Delsarte–Yudin bounds for 27 particles on the sphere S⁵ with the attractive–repulsive power law r² − 3r

N = 27 classical particles lie on the unit sphere in ℝ⁶, and r is the chord between two. The energy E sums r² − 3r over all 351 pairs, and E₀ is its minimum. Particles may coincide.

Bounds, including those on the energy's second difference in N, are rounded outwards (lower ones down, upper ones up). Gaps and the slack on the trial come from the printed bounds.

Write r² − 3r as f(t), with t = x·y = 1 − r²/2. The zonal polynomials of S⁵ are P₁ = t, P₂ = (6t² − 1)/5, P₃ = (8t³ − 3t)/5, P₄ = (80t⁴ − 48t² + 3)/35, P₅ = (24t⁵ − 20t³ + 3t)/7, … By the addition theorem, each structure factor S_k = 1 + (2/27) Σ_pairs P_k(t) is a sum of squares. For h = Σ c_k P_k,
E = 364.5 c₀ − 13.5 h(1) + Σ_pairs (f − h) + 13.5 Σ_(k≥1) c_k S_k,
so E₀ ≥ 364.5 c₀ − 13.5 h(1) if h ≤ f and c₁, c₂, … ≥ 0. Numerically f = −2.14 + 0.258 P₁ + 0.579 P₂ + 0.289 P₃ + 0.179 P₄ + 0.123 P₅ + 0.0903 P₆ + 0.0694 P₇ + 0.0552 P₈ + … No coefficient with 1 ≤ k ≤ 20 is below −10⁻⁵.

Linear programs find h, and interval arithmetic proves h ≤ f. The dual optimum (uncertified) gives a particle w partners at each contact point t, and its first negative S_k shows the least degree worth trying next.
degree | t (w) with w ≥ 0.01 | f(t) | lower bound | next S_k ≤ −0.002 (k ≤ 14) | seconds
1 | −0.038 (26) | −2.246 | −788.6 | S₂ = −4.2 | 0.06
2 | −1 (3.3), 0.1 (22.7) | −2, −2.225 | −771.02 | S₃ = −3.6 | 0.1
3 | −0.5 (10), 0.25 (16) | −2.196, −2.174 | −766.115254 | – | 0.1

The best of 300 descents has, numerically, the same distances around every particle. Its pairs lie at t = −1/2 (×135), 1/4 (×216), where f = −2.196, −2.174. Its S_k start 0, 0, 0, 0, 2.4, 1.7, 0, 0.77. Its verified energy gives −766.115254 ≤ E₀ ≤ −766.115253. Random positions average −750.80, so the correlation energy (the amount that the upper bound saves) is 15.32. Relative to the correlation energy, the gap is 147% at degree 1, 32% at 2 and under 0.0001% at 3.

A short certificate is exactly
h = −2.151356 + 0.21034 P₁ + 0.46696 P₂ + 0.13677 P₃,
with h ≤ f proved on 21 subintervals. It has h(1) = −1.337286 against f(1) = 0, so E₀ ≥ −766.115901. Its slack on the trial is 0.000648. From unrounded values, the S_k supply under 0.1% of that. The table shares out the rest, assigning the trial's pairs to the nearest local minimum of f − h.
t | P₁, P₂, P₃ | f | h | pairs | share of slack
−0.5 | −0.5, 0.1, 0.1 | −2.196152 | −2.196153 | 135 | 12.0%
0.25 | 0.25, −0.125, −0.125 | −2.174235 | −2.174237 | 216 | 88.0%

The same h gives E₀ ≥ −1.075678N² + 0.668643N for every N.
N | lower | upper
25 | −655.583 | −655.368
26 | −709.774 | −709.636
27 | −766.115901 | −766.115253
28 | −824.610 | −824.439
29 | −885.255 | −884.950
With the best bounds for 27, this puts E₀(28) − 2E₀(27) + E₀(26) between −2.16 and −1.84.